Positive operators on three qubits: is (A + B)² ≥ A²?

X, Y, Z are Pauli matrices, and a string is a product of them. Show that A and B are nonnegative, and decide whether (A + B)² ≥ A², as it would be for numbers.
  (a) A = 5 − X₁ − 3Y₁Y₂ − X₃; B = 5 − X₁X₃ − 3Z₁Z₃ − Z₂Z₃
  (b) A = 6 + 4X₁ + Y₁Y₂ − X₃; B = 8 + 4X₁X₃ − 2Z₁Z₃ + 4Z₂Z₃
  (c) A = 6 + 3X₁ + 4Y₁Y₂ − X₃; B = 6 + 3X₁X₃ − Z₁Z₃ − 4Z₂Z₃
  (d) A = 8 − 2X₁ + 3Y₁Y₂ − 4X₃; B = 6 + 2X₁X₃ − 3Z₁Z₃ − Z₂Z₃

Bounds are rounded outwards (lower ones down, upper ones up).

(a) A sum Σ aP of mutually anticommuting strings squares to Σ a², so it is at least −√(Σ a²). Splitting the terms into such groups,
  −X₁ − 3Y₁Y₂ ≥ −√(1 + 9) = −√10
  −X₃ ≥ −1
and A ≥ 4 − √10 ≥ 0.83. Likewise
  −X₁X₃ − Z₂Z₃ ≥ −√(1 + 1) = −√2
  −3Z₁Z₃ ≥ −3
and B ≥ 2 − √2 ≥ 0.58. If A and B commuted, that would settle it. But AB − BA = −6iY₁Z₃ − 6iZ₁Y₂X₃ + 18iX₁Y₂Z₃ + 6iY₁X₂Z₃ − 6iZ₁Y₃ − 2iZ₂Y₃.

Anticommuting pairs drop out of the symmetric product: AB + BA = 50 − 8X₃ + 2X₁Z₂Z₃ − 8X₁ − 30Y₁Y₂ − 10X₁X₃ − 30Z₁Z₃ − 10Z₂Z₃, and B² = 36 − 6Y₁Y₃ − 10X₁X₃ + 6Z₁Z₂ − 30Z₁Z₃ − 10Z₂Z₃. The question is whether M = (A + B)² − A² = AB + BA + B² = 86 + 2H is nonnegative, where H = −4X₃ + X₁Z₂Z₃ − 4X₁ − 15Y₁Y₂ − 10X₁X₃ − 30Z₁Z₃ − 10Z₂Z₃ − 3Y₁Y₃ + 3Z₁Z₂.

Take the state (unnormalized, with Z = 1 on ↑):
  5|↑↑↑⟩ + |↑↑↓⟩ − 2|↑↓↑⟩ + 2|↓↑↓⟩ − |↓↓↑⟩ − 5|↓↓↓⟩ on sites 1, 2 and 3, with ⟨X₁⟩ = 2/15, ⟨X₃⟩ = ⟨Y₁Y₂⟩ = 1/3, ⟨X₁X₃⟩ = ⟨Z₂Z₃⟩ = 2/3, ⟨Y₁Y₃⟩ = −2/3, ⟨Z₁Z₂⟩ = 11/15, ⟨Z₁Z₃⟩ = 14/15, ⟨X₁Z₂Z₃⟩ = −2/15
This gives ⟨H⟩ = −4·(1/3) − 2/15 − 4·(2/15) − 15·(1/3) − 10·(2/3) − 30·(14/15) − 10·(2/3) − 3·(−2/3) + 3·(11/15) = −662/15 ≤ −44.1333. Then ⟨M⟩ = 86 + 2·(−662/15) = −34/15 ≤ −2.2666, so the inequality is false. M's least eigenvalue (uncertified) is about −2.623.

(b) Grouping the terms,
  4X₁ + Y₁Y₂ ≥ −√(16 + 1) = −√17
  −X₃ ≥ −1
and A ≥ 5 − √17 ≥ 0.87. Likewise
  4X₁X₃ + 4Z₂Z₃ ≥ −√(16 + 16) = −4√2
  −2Z₁Z₃ ≥ −2
and B ≥ 6 − 4√2 ≥ 0.34. But AB − BA = 16iY₁Z₃ − 8iZ₁Y₂X₃ − 4iX₁Y₂Z₃ + 8iY₁X₂Z₃ − 4iZ₁Y₃ + 8iZ₂Y₃.

Now AB + BA = 96 + 16X₃ + 32X₁Z₂Z₃ + 56X₁ + 16Y₁Y₂ + 48X₁X₃ − 24Z₁Z₃ + 48Z₂Z₃, and B² = 100 + 16Y₁Y₃ + 64X₁X₃ − 16Z₁Z₂ − 32Z₁Z₃ + 64Z₂Z₃. The question is whether M = AB + BA + B² = 196 + 8H is nonnegative, where H = 2X₃ + 4X₁Z₂Z₃ + 7X₁ + 2Y₁Y₂ + 14X₁X₃ − 7Z₁Z₃ + 14Z₂Z₃ + 2Y₁Y₃ − 2Z₁Z₂.

Take these blocks side by side:
  7|↑↑⟩ + |↑↓⟩ − 2|↓↑⟩ − 3|↓↓⟩ on sites 1 and 3, with ⟨X₁⟩ = −34/63, ⟨Y₁⟩ = 0, ⟨Z₁⟩ = 37/63, ⟨X₃⟩ = 26/63, ⟨Z₃⟩ = 43/63, ⟨X₁X₃⟩ = −46/63, ⟨X₁Z₃⟩ = −22/63, ⟨Y₁Y₃⟩ = 38/63, ⟨Z₁Z₃⟩ = 53/63
  |↓⟩ on site 2, with ⟨Y₂⟩ = 0, ⟨Z₂⟩ = −1
A term's mean is the product of its parts' means in the blocks. This gives ⟨H⟩ = 2·(26/63) + 4·(−22/63)·(−1) + 7·(−34/63) + 14·(−46/63) − 7·(53/63) + 14·(−1)·(43/63) + 2·(38/63) − 2·(37/63)·(−1) = −1565/63 ≤ −24.8412. Then ⟨M⟩ = 196 + 8·(−1565/63) = −172/63 ≤ −2.7301, so the inequality is false. M's least eigenvalue is about −4.028.

(c) Grouping the terms,
  3X₁ + 4Y₁Y₂ ≥ −√(9 + 16) = −5
  −X₃ ≥ −1
and A ≥ 0. Likewise
  3X₁X₃ − 4Z₂Z₃ ≥ −√(9 + 16) = −5
  −Z₁Z₃ ≥ −1
and B ≥ 0. But AB − BA = 6iY₁Z₃ − 24iZ₁Y₂X₃ − 8iX₁Y₂Z₃ − 32iY₁X₂Z₃ − 2iZ₁Y₃ − 8iZ₂Y₃.

Now AB + BA = 72 + 6X₃ − 24X₁Z₂Z₃ + 30X₁ + 48Y₁Y₂ + 36X₁X₃ − 12Z₁Z₃ − 48Z₂Z₃, and B² = 62 + 6Y₁Y₃ + 36X₁X₃ + 8Z₁Z₂ − 12Z₁Z₃ − 48Z₂Z₃. The question is whether M = AB + BA + B² = 134 + 2H is nonnegative, where H = 3X₃ − 12X₁Z₂Z₃ + 15X₁ + 24Y₁Y₂ + 36X₁X₃ − 12Z₁Z₃ − 48Z₂Z₃ + 3Y₁Y₃ + 4Z₁Z₂.

Take the state:
  5|↑↑↑⟩ + |↑↑↓⟩ − 2|↑↓↑⟩ − 2|↓↑↓⟩ + |↓↓↑⟩ + 5|↓↓↓⟩ on sites 1, 2 and 3, with ⟨X₁⟩ = −2/15, ⟨X₃⟩ = 1/3, ⟨X₁X₃⟩ = −2/3, ⟨Y₁Y₂⟩ = −1/3, ⟨Y₁Y₃⟩ = ⟨Z₂Z₃⟩ = 2/3, ⟨Z₁Z₂⟩ = 11/15, ⟨Z₁Z₃⟩ = 14/15, ⟨X₁Z₂Z₃⟩ = 2/15
This gives ⟨H⟩ = 3·(1/3) − 12·(2/15) + 15·(−2/15) + 24·(−1/3) + 36·(−2/3) − 12·(14/15) − 48·(2/3) + 3·(2/3) + 4·(11/15) = −1093/15 ≤ −72.8666. Then ⟨M⟩ = 134 + 2·(−1093/15) = −176/15 ≤ −11.7333, so the inequality is false. M's least eigenvalue is about −12.386.

(d) Grouping the terms,
  −2X₁ + 3Y₁Y₂ ≥ −√(4 + 9) = −√13
  −4X₃ ≥ −4
and A ≥ 4 − √13 ≥ 0.39. Likewise
  2X₁X₃ − Z₂Z₃ ≥ −√(4 + 1) = −√5
  −3Z₁Z₃ ≥ −3
and B ≥ 3 − √5 ≥ 0.76. But AB − BA = −12iY₁Z₃ − 12iZ₁Y₂X₃ − 18iX₁Y₂Z₃ − 6iY₁X₂Z₃ − 24iZ₁Y₃ − 8iZ₂Y₃.

Now AB + BA = 96 − 56X₃ + 4X₁Z₂Z₃ − 40X₁ + 36Y₁Y₂ + 32X₁X₃ − 48Z₁Z₃ − 16Z₂Z₃, and B² = 50 + 12Y₁Y₃ + 24X₁X₃ + 6Z₁Z₂ − 36Z₁Z₃ − 12Z₂Z₃. The question is whether M = AB + BA + B² = 146 + 2H is nonnegative, where H = −28X₃ + 2X₁Z₂Z₃ − 20X₁ + 18Y₁Y₂ + 28X₁X₃ − 42Z₁Z₃ − 14Z₂Z₃ + 6Y₁Y₃ + 3Z₁Z₂.

Take the state:
  3|↑↑↑⟩ + |↑↑↓⟩ − |↑↓↑⟩ − |↓↑↓⟩ + |↓↓↑⟩ + 3|↓↓↓⟩ on sites 1, 2 and 3, with ⟨X₁⟩ = −2/11, ⟨X₃⟩ = ⟨Y₁Y₃⟩ = 6/11, ⟨X₁X₃⟩ = ⟨Y₁Y₂⟩ = −6/11, ⟨Z₁Z₂⟩ = ⟨Z₁Z₃⟩ = 9/11, ⟨Z₂Z₃⟩ = 7/11, ⟨X₁Z₂Z₃⟩ = 2/11
This gives ⟨H⟩ = −28·(6/11) + 2·(2/11) − 20·(−2/11) + 18·(−6/11) + 28·(−6/11) − 42·(9/11) − 14·(7/11) + 6·(6/11) + 3·(9/11) = −813/11 ≤ −73.9090. Then ⟨M⟩ = 146 + 2·(−813/11) = −20/11 ≤ −1.8181, so the inequality is false. M's least eigenvalue is about −2.682.